Casimir bounds for spins 1/2 on a polyhedron of 14 triangles and 4 quadrilaterals

All 13 sites have spin s = 1/2. H = Σ J Sᵢ·Sⱼ over 29 bonds:
J = 1 on the path 1–2–…–13, 1–3, 1–6, 1–12, 2–4, 2–6, 3–5, 3–13, 4–6, 5–10, 7–10, 7–12, 8–10, 8–12, 9–11, 9–12, 10–13, 11–13
Bound E₀, the lowest of its 8192 energies, by splitting H into solvable pieces.

Bounds are rounded outwards (lower ones down, upper ones up). Gaps, the slack and its shares come from the printed numbers.

If H is a sum of pieces, E₀ is at least the sum of their lowest eigenvalues. S(A) sums the spins on the sites A, so S(A)² = Σ s(s+1) + 2Σ Sᵢ·Sⱼ. Two such spins of sizes a and b, coupled to c (written a ⊗ b → c), have S(A)·S(B) = [c(c+1) − a(a+1) − b(b+1)]/2. Images are under the 4 symmetries generated by (1 5)(2 4)(10 12) and (3 6)(7 13)(8 11).

Minimizing each bond, E₀ ≥ −29×(1/2)×(1/2 + 1) = −21.75. That would need S₁₀·S(5,7,8,9,11,13) = −6×0.75 = −4.5, below its minimum −2.

A star is a site with some of its neighbours. A linear program shares the couplings among stars:
  0.5 S₁₀·S(5,7,8,9,11,13) ≥ −0.5×(1/2)×(3 + 1) = −1; likewise S₁₂·S(1,7,8,9,11,13)
  0.5 S₃·S(1,2,4,5,13) ≥ −0.5×(1/2)×(5/2 + 1) = −0.875; likewise S₆·S(1,2,4,5,7)
  0.5 S₁·S(2,3,6,12) ≥ −0.5×(1/2)×(2 + 1) = −0.75; likewise S₅·S(3,4,6,10)
  0.5 S₂·S(1,3,4,6) ≥ −0.5×(1/2)×(2 + 1) = −0.75; likewise S₄·S(2,3,5,6)
  0.5 S₇·S(6,8,10,12) ≥ −0.5×(1/2)×(2 + 1) = −0.75; likewise S₁₃·S(3,10,11,12)
  0.5 S₈·S(7,9,10,12) ≥ −0.5×(1/2)×(2 + 1) = −0.75; likewise S₁₁·S(9,10,12,13)
  0.5 S₉·S(8,10,11,12) ≥ −0.5×(1/2)×(2 + 1) = −0.75
Pairs in several pieces get their full J: 2×0.5 = 1 on 1–2, 1–3, 1–12, 2–3, 2–4, 3–13, 7–8, 7–10, 8–9, 8–10, 9–10 (and pairs equivalent by symmetry). So E₀ ≥ −2×1 − 2×0.875 − 2×0.75 − 2×0.75 − 2×0.75 − 2×0.75 − 0.75 = −10.5. No weights do better: ⟨Sᵢ·Sⱼ⟩ = −0.25 on 1–2, 2–3, 7–10, 8–9; −0.4375 on 1–3; −0.375 on 1–12, 3–13; −0.75 on 2–4; −0.625 on 7–8; −0.3125 on 8–10; −0.5 on 9–10 (and images) obeys all such inequalities at this energy. But it makes S(2,3,4)² = 2.25 + 2×(−2×0.25 − 0.75) = −0.25, below its minimum 0.75.

Adding triangles:
  0.5 S₁₀·S(5,7,8,11,13) ≥ −0.5×(1/2)×(5/2 + 1) = −0.875; likewise S₁₂·S(1,7,8,11,13)
  0.5 S₁·S(3,6,12) ≥ −0.5×(1/2)×(3/2 + 1) = −0.625; likewise S₅·S(3,6,10)
  0.5 S₇·S(6,8,10) ≥ −0.5×(1/2)×(3/2 + 1) = −0.625; likewise S₇·S(6,8,12), S₁₃·S(3,10,11) and S₁₃·S(3,11,12)
  0.25 S(1,2,3)² ≥ 0.25×(1/2)×(3/2) = 0.1875; likewise S(1,2,6)², S(3,4,5)² and S(4,5,6)²
  0.25 S(2,3,4)² ≥ 0.25×(1/2)×(3/2) = 0.1875; likewise S(2,4,6)²
  0.25 S(8,9,10)² ≥ 0.25×(1/2)×(3/2) = 0.1875; likewise S(8,9,12)², S(9,10,11)² and S(9,11,12)²
Pairs in several pieces get their full J: 2×0.5 = 1 on 1–2, 1–3, 1–12, 2–3, 2–4, 3–13, 7–8, 7–10, 8–9, 8–10, 9–10 (and pairs equivalent by symmetry). Subtract the squares' s(s+1) terms, 7.5×0.75 = 5.625. So E₀ ≥ −2×0.875 − 2×0.625 − 4×0.625 + 4×0.1875 + 2×0.1875 + 4×0.1875 − 5.625 = −9.25. Bicliques such as S(10,12)·S(7,8,9,11,13) gain nothing.

Any state's mean energy bounds E₀ from above. A collinear state with 3, 6, 10, 12 down frustrates 1–2, 2–4, 4–5, 7–8, 8–9, 9–11, 11–13 and gives −22×0.25 + 7×0.25 = −3.75. In a coupled state Sᵢ acts as gᵢS(A) (projection theorem), with g = 1 at first. Joining A to B adds the energy K times the product S(A)·S(B), where K = Σ J gᵢgⱼ over the bonds between them:
  Align S(1,5,13) to 3/2: g = 1/3.
  Align S(8,11) to 1: g = 1/2.
  Align S(10,12) to 1: g = 1/2.
  S₂ with S₄, 1/2 ⊗ 1/2 → 0: product (0 − 0.75 − 0.75)/2 = −0.75, K = 1, energy −0.75.
  S(1,5,13) with S₃, 3/2 ⊗ 1/2 → 1: product (2 − 3.75 − 0.75)/2 = −1.25, K = 3×1×(1/3) = 1, energy −1.25; g scales by (3.75 − 1.25)/2 = 5/4 and −1/4.
  S(8,11) with S₉, 1 ⊗ 1/2 → 1/2: product (0.75 − 2 − 0.75)/2 = −1, K = 2×1×(1/2) = 1, energy −1; g scales by (2 − 1)/0.75 = 4/3 and −1/3.
  S(1,3,5,13) with S₇, 1 ⊗ 1/2 → 3/2: product (3.75 − 2 − 0.75)/2 = 0.5, K = 0, energy 0; g scales by (2 + 0.5)/3.75 = 2/3 and 1/3.
  S(1,3,5,7,13) with S₆, 3/2 ⊗ 1/2 → 1: product (2 − 3.75 − 0.75)/2 = −1.25, K = 2×1×(5/18) + 1×(1/3) = 8/9, energy −10/9; g scales by (3.75 − 1.25)/2 = 5/4 and −1/4.
  S(1,3,5,6,7,13) with S(8,9,11), 1 ⊗ 1/2 → 3/2: product (3.75 − 2 − 0.75)/2 = 0.5, K = 1×(5/12)×(2/3) + 1×(25/72)×(2/3) = 55/108, energy 55/216; g scales by (2 + 0.5)/3.75 = 2/3 and 1/3.
  S(1,3,5…9,11,13) with S(10,12), 3/2 ⊗ 1 → 1/2: product (0.75 − 3.75 − 2)/2 = −2.5, K = 4×1×(25/108)×(1/2) + 2×1×(5/18)×(1/2) + 4×1×(2/9)×(1/2) + 2×1×(−1/9)×(1/2) = 29/27, energy −145/54.
So E₀ ≤ −0.75 − 1.25 − 1 − 10/9 + 55/216 − 145/54 = −157/24, with S = 1/2 carried by S(1,3,5…13).

method | certified E₀ | relative gap to −7.0175
29 bonds | ≥ −21.7500 | 210%
+ 265 stars | ≥ −10.5000 | 50%
+ 14 triangles | ≥ −9.2500 | 32%
+ 56 bicliques | ≥ −9.2500 | 32%
+ mixtures of S(A)², S(B)², S(A)·S(B) on pairs, ≤ 6 connected sites, stars or bicliques (0.5 s) | ≥ −7.9538 | 13%
SDP, ⟨O†O⟩ ≥ 0 for O linear in the spins (33 moments, <0.1 s) | ≥ −12.9227 | 84%
SDP, O quadratic (669 moments, 0.7 s) | ≥ −7.1711 | 2.2%
collinear | ≤ −3.7500 | 47%
coupled | ≤ −6.5416 | 6.8%
diagonalization (blocks ≤ 572, 0.1 s) | −7.0176 to −7.0175 | 0

Uncertified ⟨Sᵢ·Sⱼ⟩, averaged over images, in the ground state (coupled state in brackets): −0.145 (0.000) on 1–2, −0.358 (−0.382) on 1–3, −0.328 (−0.289) on 1–12, −0.037 (0.000) on 2–3, −0.661 (−0.750) on 2–4, −0.406 (−0.417) on 3–13, −0.007 (0.127) on 7–8, −0.343 (−0.318) on 7–10, −0.435 (−0.500) on 8–9, −0.162 (−0.278) on 8–10, −0.059 (0.139) on 9–10. The last split's slack, −7.0175 + 9.25 = 2.2325, divides among its pieces by how far their means in that state (from unrounded correlations) exceed their minima:
piece | mean | minimum | share with images
0.5 S₇·S(6,8,10) | −0.378 | −0.625 | 44%
0.25 S(1,2,3)² | 0.293 | 0.1875 | 19%
0.5 S₁₀·S(5,7,8,11,13) | −0.67 | −0.875 | 18%
0.5 S₁·S(3,6,12) | −0.52 | −0.625 | 9%
0.25 S(8,9,10)² | 0.235 | 0.1875 | 9%
0.25 S(2,3,4)² | 0.195 | 0.1875 | 1%

Diagonalization finds S = 1/2 for the ground state. It puts other total spins, led by 3/2, above −6.4071, so at least 0.6104 higher.